The bottom of a frustrated band on an infinite decorated chain of three sites per cell

The operator cᵢ† puts a particle on site i. H is the sum of h over all shifts of the site numbers by multiples of 3. Enclose the lowest one-particle energy E₀ for
  (a) h = (c₁†c₃ − 2c₁†c₅ − 2c₂†c₃ + c₂†c₄ + c₂†c₆ − 2c₃†c₅ + h.c.) + c₁†c₁ − c₂†c₂ + c₃†c₃
  (b) h = (−c₁†c₃ + c₁†c₅ + c₂†c₃ − c₂†c₄ + c₂†c₆ − 2c₃†c₅ + h.c.)
  (c) h = (−c₁†c₃ + 2c₁†c₅ − 2c₂†c₃ + 2c₂†c₄ + 2c₂†c₆ − c₃†c₅ + h.c.)
  (d) h = (−2c₁†c₃ + c₁†c₅ − 2c₂†c₃ − c₂†c₄ − 2c₂†c₆ + c₃†c₅ + h.c.) + c₁†c₁ − c₂†c₂ + 2c₃†c₃

Bounds, including intermediate ones, are rounded outwards (lower ones down, upper ones up). Percentages come from the rounded numbers as printed.

(a) For amplitudes that gain a phase z = exp(ik) per cell, H becomes
  [1, −2z + z⁻¹, 1]
  [−2z⁻¹ + z, −1, −2 + z − 2z⁻¹]
  [1, −2 + z⁻¹ − 2z, 1]
Making every hopping negative can only lower E₀, as replacing ψ by |ψ| shows. The least ratio Hψ/ψ of any positive ψ is then a lower bound (Barta). With all hoppings negative and z = 1, (2, 4, 3) goes to (−13, −25, −19), so E₀ ≥ −13/2 = −6.5.

With the true signs, and x = cos k in [−1, 1], the leading minors of H + 4.6 are
  5.6
  8x² + 11.16 ≥ 11.16, least at x = 0
  73.6x² − 18.4x + 4.096 ≥ 2.946, least at x = 0.125
The last is never negative and the others are positive, so by Sylvester's criterion E₀ ≥ −4.6. But det(H + 4.5) = 72x² − 18x − 0.625 is −1.705 at x = 0.1, so a level lies below −4.5.

Hence −4.6 ≤ E₀ ≤ −4.5, a gap of 2.1% of the upper bound's depth below the spectrum's mean (at 1/3). Numerically (uncertified) E₀ ≈ −4.5380, so the lower bound has 62% of the slack.

(b) Now H(z) is
  [0, z − z⁻¹, −1]
  [z⁻¹ − z, 0, 1 + z − 2z⁻¹]
  [−1, 1 + z⁻¹ − 2z, 0]
With all hoppings negative and z = 1, (3, 5, 5) goes to (−15, −26, −23), so E₀ ≥ −26/5 = −5.2.

With the true signs, the leading minors of H + 3.5 are
  3.5
  4x² + 8.25 ≥ 8.25, least at x = 0
  30x² + 7x + 2.375 ≥ 1.9666, least at x ≈ −0.117
So E₀ ≥ −3.5. But det(H + 3.4) = 28.8x² + 6.8x + 0.304 is −0.088 at x = −0.1, so a level lies below −3.4.

Hence −3.5 ≤ E₀ ≤ −3.4, a gap of 2.9% of the upper bound's depth below the spectrum's mean (at 0). Numerically E₀ ≈ −3.4050, so the lower bound has 95% of the slack.

(c) Now H(z) is
  [0, 2z + 2z⁻¹, −1]
  [2z⁻¹ + 2z, 0, −2 + 2z − z⁻¹]
  [−1, −2 + 2z⁻¹ − z, 0]
With all hoppings negative and z = 1, (5, 7, 6) goes to (−34, −50, −40), so E₀ ≥ −50/7 ≥ −7.15.

With the true signs, the leading minors of H + 5.6 are
  5.6
  −16x² + 31.36 ≥ 15.36, least at x = −1
  −52.8x² + 38.4x + 97.216 ≥ 6.016, least at x = −1
So E₀ ≥ −5.6. But det(H + 5.5) = −52x² + 38x + 89.375 is −0.625 at x = −1, so a level lies below −5.5.

Hence −5.6 ≤ E₀ ≤ −5.5, a gap of 1.8% of the upper bound's depth below the spectrum's mean (at 0). Numerically E₀ ≈ −5.5096, so the lower bound has 90% of the slack.

(d) Now H(z) is
  [1, z − z⁻¹, −2]
  [z⁻¹ − z, −1, −2 − 2z + z⁻¹]
  [−2, −2 − 2z⁻¹ + z, 2]
With all hoppings negative and z = 1, (2, 4, 3) goes to (−12, −23, −18), so E₀ ≥ −6.

With the true signs, the leading minors of H + 4.7 are
  5.7
  4x² + 17.09 ≥ 17.09, least at x = 0
  96.4x² − 22.8x + 1.603 ≥ 0.2548, least at x ≈ 0.118
So E₀ ≥ −4.7. But det(H + 4.6) = 95.2x² − 22.4x − 4.544 is −5.832 at x = 0.1, so a level lies below −4.6.

Hence −4.7 ≤ E₀ ≤ −4.6, a gap of 1.9% of the upper bound's depth below the spectrum's mean (at 2/3). Numerically E₀ ≈ −4.6959, so the upper bound has 96% of the slack.